Quenched free energy of a disordered directed polymer on three lanes

A directed path runs along three lanes, and at each step stays, with weight x, or moves to an adjacent lane. It then gains the weight u, v or w of the lane it is in. Steps are independently of type A with (v, w) = (1, 5) or B with (v, w) = (5, 1), equally likely, and x = 2 and u = 1 throughout. Bound γ = lim ⟨ln Z⟩/N = −βf per step.

Bounds are rounded outwards (lower ones down, upper ones up), as are the least and greatest ratios below. Gaps come from the printed numbers.

The state is the lane. From the old state (row) to the new (column), the transfer matrices are A = [2 1 0; 1 2 5; 0 1 10] and B = [2 5 0; 1 10 1; 0 5 2].

By Jensen, averaging Z itself bounds γ from above: (1/2)A + (1/2)B = [2 3 0; 1 6 3; 0 3 6] has the characteristic polynomial λ³ − 14λ² + 48λ − 36 and top eigenvalue 9.2151, so γ ≤ 2.2209. Multiplying each type's matrix by some c > 0 only adds ⟨ln c⟩ to γ, but can improve this annealed bound (Morita). Annealing shifts the types' frequencies to 0.478 and 0.522, and c = (13, 12) counters that. It gives [50 73 0; 25 146 77; 0 73 154]/2, with eigenvalue 115.0245, and subtracting (1/2) ln 13 + (1/2) ln 12 leaves γ ≤ 2.2203. Such weights on runs of 2, 3 and 4 steps give 2.21091, 2.210365 and 2.2103201. From below, ln Z is convex in the entries' logarithms, so each entry may be replaced by its geometric mean: [2 2.2361 0; 1 4.4721 2.2361; 0 2.2361 4.4721] has eigenvalue 6.9457, and γ ≥ 1.9381.

End the product of matrices with the column e = (1, 2, 1), which doesn't change γ. A step M after the k steps W multiplies Z by a weighted mean of the ratios of WMe's components to We's, whatever came earlier. So the mean logarithms of the least and greatest ratio bound γ.
k = 0: Ae = (4, 10, 12): 4 to 12; Be = (12, 22, 12): 11 to 12. So (1/2) ln 4 + (1/2) ln 11 ≤ γ ≤ ln 12, or 1.892 ≤ γ ≤ 2.485.
k = 1: AAe = (18, 84, 130): 9/2 to 65/6; ABe = (46, 116, 142): 23/2 to 71/6; BAe = (58, 116, 74): 29/6 to 37/6; BBe = (134, 244, 134): 122/11 to 67/6. So (1/4) ln(9/2) + (1/4) ln(23/2) + (1/4) ln(29/6) + (1/4) ln(122/11) ≤ γ ≤ (1/4) ln(65/6) + (1/4) ln(71/6) + (1/4) ln(37/6) + (1/4) ln(67/6), or 1.982 ≤ γ ≤ 2.272.
k = 2: AAAe = (120, 836, 1384): 20/3 to 692/65; AABe = (208, 988, 1536): 104/9 to 768/65; ABAe = (232, 660, 856): 116/23 to 428/71; ABBe = (512, 1292, 1584): 256/23 to 792/71; BAAe = (456, 988, 680): 228/29 to 340/37; BABe = (672, 1348, 864): 336/29 to 432/37; BBAe = (696, 1292, 728): 348/67 to 364/67; BBBe = (1488, 2708, 1488): 677/61 to 744/67. So 2.117 ≤ γ ≤ 2.228.
k = 3: AAAAe = (1076, 8712, 14676): 269/30 to 10.605; AAABe = (1404, 9864, 16348): 117/10 to 11.813; AABAe = (1124, 5832, 9220): 281/52 to 6.003; AABBe = (2316, 11016, 17132): 579/52 to 11.154; ABAAe = (1900, 5832, 7788): 475/58 to 9.099; ABABe = (2692, 7688, 9988): 673/58 to 11.669; ABBAe = (2684, 6920, 8572): 671/128 to 5.412; ABBBe = (5684, 14344, 17588): 11.101 to 11.104; BAAAe = (4420, 9864, 6948): 9.692 to 10.218; BAABe = (5356, 11624, 8012): 11.745 to 11.783; BABAe = (3764, 7688, 5012): 941/168 to 5.801; BABBe = (7484, 15016, 9628): 11.136 to 11.144; BBAAe = (5852, 11016, 6300): 8.408 to 225/26; BBABe = (8084, 15016, 8468): 11.614 to 11.632; BBBAe = (7852, 14344, 7916): 5.276 to 5.320; BBBBe = (16516, 30056, 16516): 11.098 to 11.100. The unrounded ratios give 2.180 ≤ γ ≤ 2.216.

Gaps are relative to the plain annealed bound's excess over the last row's midpoint, 0.0106.
k | sequences | γ ≥ | γ ≤ | gap | time
3 | 16 | 2.180 | 2.216 | 340% | <0.01 s
4 | 32 | 2.201 | 2.212 | 104% | <0.01 s
5 | 64 | 2.2075 | 2.2108 | 31% | <0.01 s
6 | 128 | 2.20948 | 2.21046 | 9.2% | <0.01 s
7 | 256 | 2.21006 | 2.21036 | 2.8% | <0.01 s
8 | 512 | 2.210239 | 2.210328 | 0.84% | <0.01 s
10 | 2,048 | 2.2103086 | 2.2103167 | 0.076% | 0.02 s
12 | 8,192 | 2.21031491 | 2.21031565 | 0.0070% | 0.06 s

The periodic chain AB = [5 20 1; 4 50 12; 1 60 21] grows at 2.1030 per step, below γ. Long pure stretches, with eigenvalues 10.5901 and 6 + √26, give 2.3834, above γ.